Cluster expansion of a lattice gas on the rock-salt lattice: how to share the energy among clusters

The infinite rock-salt lattice consists of the integer points (x, y, z), of type A where x + y + z is even and B where it is odd, with metric R² = x² + y² + z². Each site has an occupation n = 0 or 1, and H = Σ V nᵢnⱼ + Σ W nᵢnⱼnₖ − Σ μ nᵢ, counting each pair once, with couplings labelled by symmetry class. W₁ acts on every image of the right triangle (0,0,0), (1,0,0), (0,1,0) (6 per site). W₂ acts on every image of the right triangle (0,0,0), (1,0,0), (1,1,0) (6 per site).

class | R² | example | pairs per site
1 | 1 | (0,0,0) to (1,0,0), A–B | 3

Bound the ground-state energy per site, E₀, for (V₁, W₁, W₂, μ) = (5, −1, 1, 26), (3, −1, 1, 24) and (6, 1, −1, 26).

Lower bounds given as decimals are rounded down. Gaps come from the printed bounds.

With spatial averages θ = ⟨n⟩, P = ⟨nᵢnⱼ⟩ and T = ⟨nᵢnⱼnₖ⟩, the energy per site is E = 3V₁P₁ + 6W₁T₁ + 6W₂T₂ − (1/2)μθ_A − (1/2)μθ_B. If a cluster's energy ε averages to E over its symmetry images, then E₀ ≥ min ε. Equal shares divide each coefficient by the number of such terms in the cluster. Optimized shares, from a linear program, move weight between terms that are congruent under the lattice's symmetries. Consistent marginals also allow differences of congruent products that are not in H, which average to zero too. Every bound is checked exactly on all states. The clusters need not be nested, and a site's letter also stands for its value.

sites | cluster | terms in θ_A, θ_B, P₁, T₁, T₂ | states up to symmetry
8 | a (0,0,0), b (1,0,0), c (0,1,0), d (1,1,0), e (0,0,1), f (1,0,1), g (0,1,1), k (1,1,1) | 4, 4, 12, 12, 12 | 35
9 | a (0,0,0), b (1,0,0), c (2,0,0), d (0,1,0), e (1,1,0), f (2,1,0), g (0,2,0), k (1,2,0), l (2,2,0) | 5, 4, 12, 8, 8 | 102
11 | a (0,0,−1), b (1,0,−1), c (0,−1,0), d (1,−1,0), e (−1,0,0), f (0,0,0), g (1,0,0), k (0,1,0), l (1,1,0), m (0,0,1), o (1,0,1) | 5, 6, 14, 16, 12 | 440
12 | a (0,0,0), b (1,0,0), c (2,0,0), d (0,1,0), e (1,1,0), f (2,1,0), g (0,0,1), k (1,0,1), l (2,0,1), m (0,1,1), o (1,1,1), p (2,1,1) | 6, 6, 20, 22, 22 | 720

The 8-site cluster can be checked by hand. The table below lists its states up to symmetry, with their sums of the terms in θ_A, θ_B, P₁, T₁, T₂, and their energies.
For (5, −1, 1, 26), equal shares for (θ_A, θ_B, P₁, T₁, T₂) are (−13/4, −13/4, 5/4, −1/2, 1/2), which gives ε₁ ≥ −14.
For (3, −1, 1, 24), equal shares are (−3, −3, 3/4, −1/2, 1/2), which gives ε₂ ≥ −63/4.
For (6, 1, −1, 26), equal shares are (−13/4, −13/4, 3/2, 1/2, −1/2), which gives ε₃ ≥ −53/4.

abcdefgk | sums of its terms | 4ε₁ | 4ε₂ | 4ε₃
00000000 | 0, 0, 0, 0, 0 | 0 | 0 | 0
00000001 | 0, 1, 0, 0, 0 | −13 | −12 | −13
00000010 | 1, 0, 0, 0, 0 | −13 | −12 | −13
00000011 | 1, 1, 1, 0, 0 | −21 | −21 | −20
00000110 | 2, 0, 0, 0, 0 | −26 | −24 | −26
00000111 | 2, 1, 2, 0, 1 | −27 | −28 | −29
00001001 | 0, 2, 0, 0, 0 | −26 | −24 | −26
00001011 | 1, 2, 2, 1, 0 | −31 | −32 | −25
00001111 | 2, 2, 4, 2, 2 | −32 | −36 | −28
00010110 | 3, 0, 0, 0, 0 | −39 | −36 | −39
00010111 | 3, 1, 3, 0, 3 | −31 | −33 | −40
00011000 | 1, 1, 0, 0, 0 | −26 | −24 | −26
00011001 | 1, 2, 1, 0, 0 | −34 | −33 | −33
00011010 | 2, 1, 1, 0, 0 | −34 | −33 | −33
00011011 | 2, 2, 3, 1, 1 | −37 | −39 | −34
00011110 | 3, 1, 2, 0, 1 | −40 | −40 | −42
00011111 | 3, 2, 5, 2, 4 | −36 | −41 | −39
00101001 | 0, 3, 0, 0, 0 | −39 | −36 | −39
00101011 | 1, 3, 3, 3, 0 | −43 | −45 | −28
00101101 | 1, 3, 2, 1, 0 | −44 | −44 | −38
00101111 | 2, 3, 5, 4, 2 | −44 | −49 | −31
00111100 | 2, 2, 2, 0, 0 | −42 | −42 | −40
00111101 | 2, 3, 4, 2, 1 | −47 | −50 | −39
00111110 | 3, 2, 4, 1, 2 | −43 | −46 | −43
00111111 | 3, 3, 7, 5, 5 | −43 | −51 | −36
01101001 | 0, 4, 0, 0, 0 | −52 | −48 | −52
01101011 | 1, 4, 3, 3, 0 | −56 | −57 | −41
01101111 | 2, 4, 6, 6, 2 | −56 | −62 | −34
01111110 | 3, 3, 6, 3, 3 | −48 | −54 | −42
01111111 | 3, 4, 9, 9, 6 | −52 | −63 | −31
10010110 | 4, 0, 0, 0, 0 | −52 | −48 | −52
10010111 | 4, 1, 3, 0, 3 | −44 | −45 | −53
10011111 | 4, 2, 6, 2, 6 | −40 | −46 | −50
10111111 | 4, 3, 9, 6, 9 | −40 | −51 | −43
11111111 | 4, 4, 12, 12, 12 | −44 | −60 | −32

For (5, −1, 1, 26), take vacancies only at (0,0,0), with periods (1,0,1), (1,0,−1), (0,2,0) (4-site cell, space group P4/mmm). Its moments (θ_A, θ_B, P₁, T₁, T₂) are (1/2, 1, 1/2, 1/2, 1/6), so E₀ ≤ −14. The table gives a lowest state of each cluster under equal shares, and its lower bounds. Gaps, in brackets, are relative to the ordering energy (a uniformly random configuration’s energy minus this one’s), −37/4 + 14 = 19/4. Consistent marginals gain nothing over optimized shares on these clusters. An entry “same” repeats the bound to its left.

sites | lowest state | equal | optimized
8 | 01101011 | −14 | same
9 | 111101111 | −82/5 (51%) | −15 (21%)
11 | 11111001111 | −16.948 (62%) | −43/3 (7.0%)
12 | 111101101111 | −490/33 (18%) | −14

So E₀ = −14. On 9 sites equal shares pick 111101111, which, averaged over the cluster's symmetries, gives ⟨be⟩ = 0 but ⟨ab⟩ = 1, although these are congruent.

For (3, −1, 1, 24), take vacancies only at (0,0,0), with periods (2,0,0), (0,2,0), (0,0,2) (8-site cell, space group Pm-3m). Its moments are (3/4, 1, 3/4, 3/4, 1/2), so E₀ ≤ −63/4. Gaps, in brackets, are relative to the ordering energy, −39/4 + 63/4 = 6. Consistent marginals gain nothing over optimized shares on these clusters.

sites | lowest state | equal | optimized
8 | 01111111 | −63/4 | same
9 | 111101111 | −93/5 (48%) | −33/2 (13%)
11 | 11111101111 | −241/14 (24%) | −16 (4.2%)
12 | 111101101111 | −923/55 (17%) | −63/4

So E₀ = −63/4.

For (6, 1, −1, 26), take vacancies only at (1,0,0), (0,1,0), (0,0,1), with periods (2,0,0), (0,2,0), (0,0,2) (8-site cell, space group Pm-3m). Its moments are (1, 1/4, 1/4, 0, 1/4), so E₀ ≤ −53/4. Gaps, in brackets, are relative to the ordering energy, −17/2 + 53/4 = 19/4. Consistent marginals gain nothing over optimized shares on these clusters.

sites | lowest state | equal | optimized
8 | 10010111 | −53/4 | same
9 | 101111101 | −27/2 (5.3%) | same
11 | 11111001111 | −16.091 (60%) | −40/3 (1.8%)
12 | 101010111101 | −2239/165 (6.7%) | −53/4

So E₀ = −53/4. On 11 sites equal shares pick 11111001111, which gives ⟨bg⟩ = 0 but ⟨ab⟩ = 1.

The linear programs for the two largest clusters took 0.2 s on 11 sites and 0.3 s on 12 sites.